Three electrons in a quartic double well, in one dimension

Three electrons (ħ = m = 1) move in the continuum on the whole line, in the potential v(x) = 0.25x⁴ − 0.5x². They have the softened Coulomb repulsion w(r) = 1/√(r² + 0.25). E is the lowest doublet, and E′ the lowest quartet.

Bounds, including those on orbital energies and Onsager's cost, are rounded outwards (lower ones down, upper ones up). Gaps and the percentage recovered come from the printed numbers.

Cutting the line at ±4 with Neumann conditions can only lower E, and v ≥ 56.000 outside. With one, two or three electrons out there, their repulsion dropped and the rest bounded as below, the energy is at least 1.298 + 56.000 = 57.298, 0.147 + 2 × 56.000 = 112.147 or 3 × 56.000 = 168.000. So a lower bound for |x| < 4 holds on the whole line, up to 57.298.

Inside the cuts, orbitals 1 to 5 have energies of at least 0.147, 0.872, 2.127, 3.591, 5.245. Dropping w gives E ≥ 2 × 0.147 + 0.872 = 1.166.

Onsager: w is positive definite, so the three electrons with countercharges 0.9, 0.9 and 0.9 at −1.25, 0 and 1.25 have energy ≥ 0, self-terms included. In place of their repulsion, v gains 0.9w(|x + 1.25|) + 0.9w(|x|) + 0.9w(|x − 1.25|), at a cost of ½(3 + 0.9² + 0.9² + 0.9²)w(0) + 1.62w(1.25) + 0.81w(2.5) ≤ 6.952. The new levels inside the cuts give E ≥ 2 × 2.937 + 3.482 − 6.952 = 2.404, recovering 48% of w's effect (about 2.59).

A preliminary trial state gives E ≤ 3.76. Bazley's inequality w ≥ P[P(w + c)⁻¹P]⁻¹P − c holds for any projection P and shift c > 0. If P keeps the orbital products with energy under the cutoff 3.76 + 3c, all others stay at or above 3.76, and a finite matrix gives the bound. Projected singly, the pairs in the orbitals (1,1,2), even or odd under exchange, would trade means for harmonic means:
pair | number | ⟨w⟩ | 1/⟨1/(w + 0.2)⟩ − 0.2
(1,1) even | 1 | 1.136 | 0.940
(1,2) odd | 1.5 | 0.968 − 0.330 ≈ 0.638 | 0.572
(1,2) even | 0.5 | 0.968 + 0.330 ≈ 1.298 | 1.129
First order is about 1.166 + 1.136 + 1.5 × 0.638 + 0.5 × 1.298 ≈ 3.908. The cutoff 4.36 keeps seven doublets and gives 3.678. The best trial state's main configurations in the first eight orbitals have these uncertified weights.
orbitals | energy | in that matrix's lowest state | in the best trial state
(1,1,2) | 2 × 0.147 + 0.872 = 1.166 | 0.9531 | 0.9404
(1,2,3) | 0.147 + 0.872 + 2.127 = 3.146 | 0.0381 | 0.0442
(1,1,4) | 2 × 0.147 + 3.591 = 3.885 | 0.0088 | 0.0106
(2,3,3) | 0.872 + 2 × 2.127 = 5.126 | left out | 0.0024
(1,2,5) | 0.147 + 0.872 + 5.245 = 6.264 | left out | 0.0007
(1,3,4) | 0.147 + 2.127 + 3.591 = 5.865 | left out | 0.0006
(2,2,4) | 2 × 0.872 + 3.591 = 5.335 | left out | 0.0003
all others | – | under 0.0005 | 0.0008

Rayleigh–Ritz with walls at ±4 gives upper bounds, and gaps are relative to w's effect, 2.59.
c | cutoff | Neumann states | lower | upper | gap | time
0.2 | 4.36 | 7 | 3.678 | 3.779 | 3.9% | 20 ms
1 | 6.76 | 19 | 3.740 | 3.763 | 0.89% | 30 ms
3 | 12.76 | 67 | 3.7542 | 3.7568 | 0.10% | 30 ms
7 | 24.76 | 264 | 3.75596 | 3.75620 | 0.0093% | 70 ms
15 | 48.76 | 1107 | 3.756128 | 3.756144 | 0.00062% | 0.66 s
At the fixed cutoff 24.76, c = 0.35 gives 3.75491, c = 3.5 gives 3.75579, c = 7 gives 3.75596 and c = 7.7 gives only the omitted states' 24.76 − 3 × 7.7 = 1.66. Altogether 3.756128 ≤ E ≤ 3.756144.

The same method encloses the other state.
state | bound without w (inside the cuts) | main orbitals and weight | lower | upper | minus E
lowest quartet | 3.146 | (1,2,3), 98% | 5.1438820 | 5.1438879 | [1.3877380, 1.3877599]

Other repulsions give:
w | E | E′ − E
0.1/√(r² + 0.25) | [1.43933, 1.43934] | [1.91261, 1.91263]
0.25/√(r² + 0.25) | [1.84216, 1.84219] | [1.81438, 1.81443]
0.5/√(r² + 0.25) | [2.49805, 2.49809] | [1.66072, 1.66078]
1.5/√(r² + 0.25) | [4.95001, 4.95011] | [1.15474, 1.15487]